A trapped particle with a non-parabolic dispersion

(a) A particle in three dimensions has the energy K + r², with ħ = 1 and K = 4p² − 10/(1 + p²) − 1/(1 + p²)², where p is the size of its momentum. Enclose its lowest level, written E₀.
(b) As in (a), with K = 4p² − 10/(1 + p²) − 6/(1 + p²)².

Bounds are rounded outwards (lower ones down, upper ones up). Gaps and percentages come from the rounded numbers as printed.

(a) In momentum space the trap acts as the kinetic energy and K as the potential. Renaming p as r gives H = −∇² + V. Here V = 4r² − 10/(1 + r²) − 1/(1 + r²)². The ground state has no node, so work among radial states. Here ∇²ψ = ψ″ + 2ψ′/r, with weight r². Put y = 1/(1 + r²) ∈ (0, 1], so that y′ = −2ry², r² = 1/y − 1 and V = 4/y − 4 − 10y − y².

For real W(r), integrating ‖ψ′ + Wψ‖² by parts gives H = A†A + U, with A = d/dr + W and U = V + div W − W², where div W = W′ + 2W/r. As A†A ≥ 0, E₀ ≥ inf U, and a number lies under U if the difference can be written with no negative term.

With W = ary, U = 4/y − 4 + (−a² + a − 10)y + (a² + 2a − 1)y², and inf U is largest near a = 3.82. For W = 4ry,
  div W = 4y + 8y² and W² = 16y − 16y²
  U = 4/y − 4 − 22y + 23y²
  y(U + 5/2) = 4 − 3y/2 − 22y² + 23y³ = (y − 2/3)²(407/48 + 23y) + (3/16)(y − 10/9)² ≥ 0
so E₀ ≥ −5/2 = −2.5.

With W = r(a + by), U = (4 − a²)/y + a² − 2ab + 3a − 4 + (2ab − b² + b − 10)y + (b² + 2b − 1)y², and inf U is largest near a = 2.00 and b = 1.36. For W = r(2 + 4y/3),
  div W = 6 + 4y/3 + 8y²/3 and W² = 4/y + 4/3 − 32y/9 − 16y²/9
  U = 2/3 − 46y/9 + 31y²/9
  U + 343/279 = 529/279 − 46y/9 + 31y²/9 = (31/9)(y − 23/31)² ≥ 0
so E₀ ≥ −343/279 > −1.230.

Upper bound. The mean energy of any trial state is at least E₀. The state ψ = y^a has ⟨yⁿ⁺¹⟩/⟨yⁿ⟩ = (4a + 2n − 3)/(2(2a + n)), and kinetic energy 3a(4a − 3)/(2(2a + 1)). So ⟨H⟩ = 3a(4a − 3)/(2(2a + 1)) + 8(2a − 1)/(4a − 5) − 4 − 5(4a − 3)/(2a) − (4a − 1)(4a − 3)/(8a(2a + 1)), which has a minimum near a = 2.63, and a = 5/2 gives E₀ ≤ 35/8 + 32/5 − 4 − 7 − 21/40 = −3/4 = −0.75.

A more flexible state does better. Take ψ = (1 − 5y/8)φ with φ = y^(13/4), so that ψ′/φ = r(85y²/16 − 13y/2). Averaging over the normalized φ², ⟨yⁿ⁺¹⟩/⟨yⁿ⟩ = 2(n + 5)/(2n + 13), so ⟨1/y⟩ = 11/8, ⟨y⟩ = 10/13, ⟨y²⟩ = 8/13, ⟨y³⟩ = 112/221 and ⟨y⁴⟩ = 1792/4199. Then
  norm = ⟨1 − 5y/4 + 25y²/64⟩ = 1 − 25/26 + 25/104 = 29/104
  kinetic = ⟨169y/4 − 1781y²/16 + 24905y³/256 − 7225y⁴/256⟩ = 65/2 − 137/2 + 10255/208 − 2975/247 = 4973/3952
  potential = ⟨4/y − 9 − 55y/16 + 159y²/16 − 85y³/32 − 25y⁴/64⟩ = 11/2 − 9 − 275/104 + 159/26 − 35/26 − 700/4199 = −51789/33592
and E₀ ≤ (4973/3952 − 51789/33592)/(29/104) < −1.016.

So −1.230 ≤ E₀ ≤ −1.016, a gap of 2.2% of the zero-point energy (9.87). Numerically (uncertified) E₀ ≈ −1.1277. On the same scale the lower bounds −2.500 and −1.230 miss it by 14% and 1.0%, and the upper bounds −0.750 and −1.016 by 3.8% and 1.1%.

(b) Here V = 4r² − 10/(1 + r²) − 6/(1 + r²)². Put y = 1/(1 + r²) ∈ (0, 1], so that y′ = −2ry², r² = 1/y − 1 and V = 4/y − 4 − 10y − 6y².

With W = ary, U = 4/y − 4 + (−a² + a − 10)y + (a² + 2a − 6)y², and inf U is largest near a = 4.46. For W = 4ry,
  div W = 4y + 8y² and W² = 16y − 16y²
  U = 4/y − 4 − 22y + 18y²
  y(U + 128/25) = 4 + 28y/25 − 22y² + 18y³ = (y − 4/5)²(5 + 18y) + (9/5)(y − 2/3)² ≥ 0
so E₀ ≥ −128/25 = −5.12.

With W = r(a + by), U = (4 − a²)/y + a² − 2ab + 3a − 4 + (2ab − b² + b − 10)y + (b² + 2b − 6)y², and inf U is largest near a = 2.00 and b = 2.10. For W = r(2 + 17y/8),
  div W = 6 + 17y/8 + 17y²/4 and W² = 4/y + 9/2 − 255y/64 − 289y²/64
  U = −5/2 − 249y/64 + 177y²/64
  U + 31/8 = 11/8 − 249y/64 + 177y²/64 = (177/64)(y − 83/118)² + 101/15104 ≥ 0
so E₀ ≥ −31/8 = −3.875.

Upper bound. The state ψ = y^a has ⟨yⁿ⁺¹⟩/⟨yⁿ⟩ = (4a + 2n − 3)/(2(2a + n)), and kinetic energy 3a(4a − 3)/(2(2a + 1)). So ⟨H⟩ = 3a(4a − 3)/(2(2a + 1)) + 8(2a − 1)/(4a − 5) − 4 − 5(4a − 3)/(2a) − 3(4a − 1)(4a − 3)/(4a(2a + 1)), which has a minimum near a = 2.85, and a = 3 gives E₀ ≤ 81/14 + 40/7 − 4 − 15/2 − 99/28 = −99/28 < −3.535.

A more flexible state does better. Take ψ = (1 − 3y/4)φ with φ = y^(15/4), so that ψ′/φ = r(57y²/8 − 15y/2). Averaging over the normalized φ², ⟨yⁿ⁺¹⟩/⟨yⁿ⟩ = 2(n + 6)/(2n + 15), so ⟨1/y⟩ = 13/10, ⟨y⟩ = 4/5, ⟨y²⟩ = 56/85, ⟨y³⟩ = 896/1615 and ⟨y⁴⟩ = 768/1615. Then
  norm = ⟨1 − 3y/2 + 9y²/16⟩ = 1 − 6/5 + 63/170 = 29/170
  kinetic = ⟨225y/4 − 1305y²/8 + 10089y³/64 − 3249y⁴/64⟩ = 45 − 1827/17 + 7434/85 − 2052/85 = 72/85
  potential = ⟨4/y − 10 − 7y/4 + 27y²/4 + 27y³/8 − 27y⁴/8⟩ = 26/5 − 10 − 7/5 + 378/85 + 3024/1615 − 2592/1615 = −2399/1615
and E₀ ≤ (72/85 − 2399/1615)/(29/170) = −2062/551 < −3.742.

So −3.875 ≤ E₀ ≤ −3.742, a gap of 1.1% of the zero-point energy (12.2). Numerically (uncertified) E₀ ≈ −3.7984. On the same scale the lower bounds −5.120 and −3.875 miss it by 11% and 0.63%, and the upper bounds −3.535 and −3.742 by 2.2% and 0.46%.